A particle in a heptomino

A · B
C D E
F · G

A to G are unit squares. Bound the lowest eigenvalue λ of the continuum −∇² in the lettered region, with ψ = 0 on its walls. How much does λ rise when one square is removed?

Bounds, including those on each rise, are rounded outwards (lower ones down, upper ones up). Gaps and rises come from the printed bounds.

Enlarging the region lowers λ, so the enclosing 3×3 box gives λ ≥ π²(1/9 + 1/9) ≥ 2.193. Rounding it into a disc of the same area 7 also lowers it (Faber–Krahn), so λ ≥ 2.4048²π/7 ≥ 2.595. Along a wall-to-wall chord of length ℓ, the kinetic energy is at least π²/ℓ² per unit probability. Summed over the axis-parallel chords through a point, 1/ℓ² is 1/9 + 1/9 = 2/9 in C and E; 1/9 + 1 = 10/9 in A, B, D, F and G. So λ ≥ 2π²/9 ≥ 2.193.

The inscribed 1×3 rectangle ACF gives λ ≤ 10π²/9 ≤ 10.97. A better trial state mixes the normalized ground states of three rectangles, each extended by zero: u₁ on ACF (1×3, level 10.97), u₂ on BEG (1×3, level 10.97) and u₃ on CDE (3×1, level 10.97). Where they overlap, (∫uᵢuⱼ, ∫∇uᵢ·∇uⱼ) is (0.256, 0.563) for u₁u₃ and u₂u₃. These are rounded to the safe side, and ψ = 7u₁ + 7u₂ + 10u₃ has ∫ψ² ≥ 269.68 and ∫|∇ψ|² ≤ 2329.7, so λ ≤ 8.639.

Hersch's method gives each shared edge its own number p, and adds p∫ψ² over that edge to the energy on one side and −p∫ψ² on the other, which changes nothing in total. Each square then separates into intervals with these Robin coefficients at their ends (∞ at walls), and λ is at least the lowest square's level. The table gives each interval's two coefficients and its ground state, with rounded constants and coordinates measured within the square, and adds up the exact levels, each rounded down.

square | x ends: ground state | y ends: ground state | level ≥
A | (∞, ∞): sin(πx) | (−1.8, ∞): sinh(1.68(1−y)) | 9.86 − 2.82 = 7.04
B | (∞, ∞): sin(πx) | (−1.8, ∞): sinh(1.68(1−y)) | 9.86 − 2.82 = 7.04
C | (∞, 1.1): sin(2.06x) | (1.8, 1.8): cos(1.65y − 0.83) | 4.24 + 2.73 = 6.97
D | (−1.1, −1.1): cosh(1.63x − 0.82) | (∞, ∞): sin(πy) | −2.67 + 9.86 = 7.19
E | (1.1, ∞): sin(2.06(1−x)) | (1.8, 1.8): cos(1.65y − 0.83) | 4.24 + 2.73 = 6.97
F | (∞, ∞): sin(πx) | (∞, −1.8): sinh(1.68y) | 9.86 − 2.82 = 7.04
G | (∞, ∞): sin(πx) | (∞, −1.8): sinh(1.68y) | 9.86 − 2.82 = 7.04

Hence λ ≥ 6.97, set by C and E. Subdividing tightens this. Each row below uses the optimal p on its grid for the lower bound, and Rayleigh–Ritz with piecewise biquadratic functions for the upper one. Graded parts grow as 1:3:5:… from both ends.

parts per side | numbers p | functions | lower | upper | gap/upper | time
1 | 6 | 13 | 7.05 | 8.01 | 12% | 5 ms
2 equal | 40 | 81 | 7.16 | 7.86 | 8.9% | 8 ms
4 equal | 192 | 385 | 7.43 | 7.78 | 4.5% | 20 ms
8 equal | 832 | 1665 | 7.59 | 7.75 | 2.1% | 60 ms
8 graded | 832 | 1665 | 7.665 | 7.737 | 0.93% | 60 ms
16 graded | 3456 | 6913 | 7.713 | 7.734 | 0.27% | 0.3 s

The certificate's 6.97 closes 85% of the gap between Faber–Krahn's 2.595 and the upper bound 7.734.

Removing a square can only raise λ. The same method encloses the new level, here for three of the squares, beside the (uncertified) probability that it held before. Rises are measured from [7.713, 7.734].

removed | probability | lower | upper | rise
A | 3.8% | 7.974 | 8.008 | 3.1% to 3.9%
C, which cuts off A and F | 31% | 8.133 | 8.167 | 5.1% to 5.9%
D, which cuts off ACF | 23% | 10.96 | 10.97 | 41% to 43%